Concavity in a coupling for the quantum dimer model on a strip of six triangles

The bonds ⟨ij⟩ are 1–2, 1–3, 2–3, 2–4, 3–4, 3–5, 4–5, 4–6, 5–6, 5–7, 6–7, 6–8, 7–8. The states are the coverings of all sites by disjoint bonds. Each way of re-pairing two dimers has amplitude −t, and adds v to the energy of the covering that allows it. Bound the lowest eigenvalue E(v) over the whole range given, and at its midpoint the ground-state mean O of dH/dv, which is the number of possible re-pairings.
  (a) t = 2; 2 ≤ v ≤ 4
  (b) t = 2; 4 ≤ v ≤ 6
  (c) t = 2; −2 ≤ v ≤ 0
  (d) t = 3; −6 ≤ v ≤ −2

Bounds are rounded outwards (lower ones down, upper ones up). Percentages come from the rounded numbers as printed.

(a) No off-diagonal element is positive, so by Perron–Frobenius some ground state is nonnegative and has every symmetry. Up to the site permutation (1 8)(2 7)(3 6)(4 5), the amplitudes (with their weights) are ψ₁ on [1–2 3–4 5–6 7–8] (1), ψ₂ on [1–2 3–4 5–7 6–8] (2), ψ₃ on [1–2 3–5 4–6 7–8] (1), ψ₄ on [1–3 2–4 5–7 6–8] (1). The weight w counts the configurations that share an amplitude. H is symmetric for the squared norm Σ wψ², and ⟨H⟩ = Σ wψ(Hψ)/Σ wψ². On the amplitudes, H acts as
  (Hψ)₁ = 3vψ₁ − 4ψ₂ − 2ψ₃
  (Hψ)₂ = −2ψ₁ + 2vψ₂ − 2ψ₄
  (Hψ)₃ = −2ψ₁ + vψ₃
  (Hψ)₄ = −4ψ₂ + 2vψ₄

For any positive ψ, the lowest level is a weighted average of the entry-by-entry ratios Hψ/ψ, as the overlap of ψ with that nonnegative ground state shows. So the least ratio is a lower bound (Barta). Barta's bound at the two ends:
  at v = 2, ψ = (1, 1, 1, 1) gives Hψ = (0, 0, 0, 0) and E ≥ 0
  at v = 4, ψ = (13, 9, 38, 8) gives Hψ = (44, 30, 126, 28) and E ≥ 63/19 ≥ 3.31
A minimum of linear functions is concave, so in between E lies above the chord through these bounds: E ≥ −3.31 + 1.655v.

The trial state (8, 7, 14, 7) gives
  E ≤ [−448 − 420 − 224 − 196 + (192 + 196 + 196 + 98)v]/(64 + 98 + 196 + 49) = (−1288 + 682v)/407,
so 1.655 ≤ E(3) ≤ 1.87. The midpoint's ground state is a trial state at both ends, so E(midpoint ± s) ≤ E(midpoint) ± sO. Thus (3.31 − 1.87) ≤ O ≤ (1.87), or 1.440 ≤ O ≤ 1.870. Numerically (uncertified) E(3) ≈ 1.861 and O ≈ 1.679, so the range is 26% of |O|.

(b) Now
  (Hψ)₁ = 3vψ₁ − 4ψ₂ − 2ψ₃
  (Hψ)₂ = −2ψ₁ + 2vψ₂ − 2ψ₄
  (Hψ)₃ = −2ψ₁ + vψ₃
  (Hψ)₄ = −4ψ₂ + 2vψ₄

Barta's bound at the two ends:
  at v = 4, ψ = (13, 9, 38, 8) gives Hψ = (44, 30, 126, 28) and E ≥ 63/19 ≥ 3.31
  at v = 6, ψ = (7, 3, 37, 2) gives Hψ = (40, 18, 208, 12) and E ≥ 208/37 ≥ 5.62
The chord gives E ≥ −1.31 + 1.155v.

The trial state (2, 1, 9, 1) gives
  E ≤ [−44 − 12 − 36 − 4 + (12 + 4 + 81 + 2)v]/(4 + 2 + 81 + 1) = (−96 + 99v)/88,
so 4.465 ≤ E(5) ≤ 4.54. The ends then give (5.62 − 4.54) ≤ O ≤ (4.54 − 3.31), or 1.080 ≤ O ≤ 1.230. Numerically E(5) ≈ 4.528 and O ≈ 1.134, so the range is 13% of |O|.

(c) Now
  (Hψ)₁ = 3vψ₁ − 4ψ₂ − 2ψ₃
  (Hψ)₂ = −2ψ₁ + 2vψ₂ − 2ψ₄
  (Hψ)₃ = −2ψ₁ + vψ₃
  (Hψ)₄ = −4ψ₂ + 2vψ₄

Barta's bound at the two ends:
  at v = −2, ψ = (52, 31, 15, 25) gives Hψ = (−466, −278, −134, −224) and E ≥ −278/31 ≥ −8.97
  at v = 0, ψ = (36, 30, 17, 28) gives Hψ = (−154, −128, −72, −120) and E ≥ −30/7 ≥ −4.29
The chord gives E ≥ −4.29 + 2.34v.

The trial state (14, 10, 5, 9) gives
  E ≤ [−700 − 920 − 140 − 360 + (588 + 400 + 25 + 162)v]/(196 + 200 + 25 + 81) = (−2120 + 1175v)/502,
so −6.630 ≤ E(−1) ≤ −6.56. The ends then give (−4.29 + 6.56) ≤ O ≤ (−6.56 + 8.97), or 2.270 ≤ O ≤ 2.410. Numerically E(−1) ≈ −6.564 and O ≈ 2.344, so the range is 6.0% of |O|.

(d) Now
  (Hψ)₁ = 3vψ₁ − 6ψ₂ − 3ψ₃
  (Hψ)₂ = −3ψ₁ + 2vψ₂ − 3ψ₄
  (Hψ)₃ = −3ψ₁ + vψ₃
  (Hψ)₄ = −6ψ₂ + 2vψ₄

Barta's bound at the two ends:
  at v = −6, ψ = (50, 21, 10, 14) gives Hψ = (−1056, −444, −210, −294) and E ≥ −148/7 ≥ −21.15
  at v = −2, ψ = (30, 20, 10, 17) gives Hψ = (−330, −221, −110, −188) and E ≥ −188/17 ≥ −11.06
The chord gives E ≥ −6.015 + 2.5225v.

The trial state (15, 8, 4, 6) gives
  E ≤ [−900 − 1008 − 180 − 288 + (675 + 256 + 16 + 72)v]/(225 + 128 + 16 + 36) = (−2376 + 1019v)/405,
so −16.105 ≤ E(−4) ≤ −15.93. The ends then give (−11.06 + 15.93)/2 ≤ O ≤ (−15.93 + 21.15)/2, or 2.435 ≤ O ≤ 2.610. Numerically E(−4) ≈ −15.933 and O ≈ 2.525, so the range is 6.9% of |O|.